Magnetization steps of spins 5/2 on a doubly bridged pair of triangles

All 6 sites have spin s = 5/2. H = Σ J Sᵢ·Sⱼ over 8 bonds:
J = 1 on 1–2, 1–3, 2–3, 2–5, 3–4, 4–5, 4–6, 5–6
Bound the lowest energy E(S) of each total spin. With M the total Sᶻ, which M are provably the ground state's in H − hM?

Bounds on E(S) are rounded outwards (lower ones down, upper ones up). Gaps, steps and percentages come from the printed numbers.

The polarized state has E(15) = 8×6.25 = 50. A magnon Σ uᵢS⁻ᵢ lowers this by ε if εuᵢ = Σⱼ J sⱼ(uᵢ − uⱼ). Here Σⱼ J sⱼ is 5 on {1,6} and 7.5 on {2,3,4,5}, which leads to ε(ε − 5/2)(ε − 15/2)²(ε − 10)(ε − 25/2) = 0. The largest ε is 12.5. With each spin split into 2s spins 1/2, magnons are bosons whose hard cores and SᶻSᶻ repulsion (J > 0) only raise the energy, so E(15 − k) ≥ 50 − 12.5k, and ε is the saturation field. A mode with this ε has u = 1 on {2,4} and −1 on {3,5}, and 0 elsewhere.

For S = 5, split H − 2.5M into solvable pieces, whose minima add up to a lower bound. S(A) sums the spins on the sites A, and a ⊗ b → c gives the sizes of two spins and of their sum. M′ is a piece's own M:
  S₂·S₅ is least at 5/2 ⊗ 5/2 → 0: −8.75; likewise S₃·S₄
  0.5 S(1,2,3)² − 2.5M′ is least at spin 3/2: 0.5×3.75 − 2.5×(3/2) = −1.875; likewise S(4,5,6)²
The pieces' fields total 2.5 on every site. Subtract the squares' s(s+1) terms, 26.25. The sum is −2×8.75 − 2×1.875 − 26.25 = −47.5, so at M = S, E(S) ≥ −47.5 + 2.5S.

A moment bound minimizes ⟨H⟩ requiring only ⟨O†O⟩ ≥ 0 for spin polynomials O of a given degree (at degree 3, scalars and vectors on connected sites), and that S² acts as S(S+1) in the moments used. From degree 2 it also uses two facts about a sector's lowest state: ⟨[H, Sᵢ·Sⱼ×Sₖ]⟩ = 0, and ⟨[O, [H, O]]⟩ ≥ 0 for O = Σ c Sᵢ·Sⱼ. At S = 5 the sizes are 6 (<0.1 s), 45 (<0.1 s) and 157 (0.1 s) moments. Certified bounds on E(S), with the pieces retuned for each S:
S | multiplets | magnons ≥ | pieces ≥ | degree 1 ≥ | degree 2 ≥ | degree 3 ≥ | trial ≤
14 | 5 | 37.500 | 37.500 | 27.133 | 37.458 | 37.499 | 37.500
13 | 15 | 25.000 | 25.000 | 16.093 | 25.907 | 25.990 | 25.991
12 | 35 | 12.500 | 14.500 | 6.054 | 15.348 | 15.470 | 15.472
11 | 70 | 0.000 | 4.000 | −2.986 | 5.779 | 5.938 | 5.942
10 | 126 | −12.500 | −4.500 | −11.025 | −2.801 | −2.608 | −2.602
9 | 204 | −25.000 | −13.000 | −18.063 | −10.391 | −10.170 | −10.160
8 | 300 | −37.500 | −19.500 | −24.100 | −16.995 | −16.755 | −16.739
7 | 405 | −50.000 | −26.000 | −29.136 | −22.617 | −22.371 | −22.344
6 | 505 | −62.500 | −30.500 | −33.171 | −27.273 | −27.043 | −26.994
5 | 581 | −75.000 | −35.000 | −36.251 | −30.961 | −30.781 | −30.735
4 | 609 | −87.500 | −37.500 | −38.751 | −33.500 | −33.198 | −32.930
3 | 575 | −100.000 | −40.000 | −40.751 | −35.492 | −35.075 | −34.949
2 | 475 | −112.500 | −41.500 | −42.251 | −36.965 | −36.495 | −36.384
1 | 315 | −125.000 | −43.000 | −43.251 | −37.928 | −37.446 | −37.380
0 | 111 | −137.500 | −43.000 | −43.751 | −38.401 | −37.895 | −37.880

Relative to the spectrum's width, about 50 + 37.88 = 87.88, the worst gaps to the trial energies are 113% for magnons (at S = 0), 6.4% for pieces (at S = 1), 12% for degree 1 (at S = 14), 0.66% for degree 2 (at S = 2) and 0.30% for degree 3 (at S = 4).

M = S is lowest wherever its trial energy − hS is below the lower bound − hS′ of every other spin S′. That proves these steps below saturation:
  M = 0 between h = 0 and −37.446 + 37.88 = 0.434
  M = 1 between h = −37.38 + 37.895 = 0.515 and −36.495 + 37.38 = 0.885
  M = 2 between h = −36.384 + 37.446 = 1.062 and −35.075 + 36.384 = 1.309
  M = 3 between h = −34.949 + 36.495 = 1.546 and −33.198 + 34.949 = 1.751
  M = 4 between h = −32.93 + 35.075 = 2.145 and −30.781 + 32.93 = 2.149
  M = 5 between h = −30.735 + 33.198 = 2.463 and −27.043 + 30.735 = 3.692
  M = 6 between h = −26.994 + 30.781 = 3.787 and −22.371 + 26.994 = 4.623
  M = 7 between h = −22.344 + 27.043 = 4.699 and −16.755 + 22.344 = 5.589
  M = 8 between h = −16.739 + 22.371 = 5.632 and −10.17 + 16.739 = 6.569
  M = 9 between h = −10.16 + 16.755 = 6.595 and −2.608 + 10.16 = 7.552
  M = 10 between h = −2.602 + 10.17 = 7.568 and 5.938 + 2.602 = 8.54
  M = 11 between h = 5.942 + 2.608 = 8.55 and 15.47 − 5.942 = 9.528
  M = 12 between h = 15.472 − 5.938 = 9.534 and 25.99 − 15.472 = 10.518
  M = 13 between h = 25.991 − 15.47 = 10.521 and 37.5 − 25.991 = 11.509
  M = 14 between h = 37.5 − 25.99 = 11.51 and 50 − 37.5 = 12.5
The widest of these, at 1/3 of the full M, spans 9.8% of the saturation field.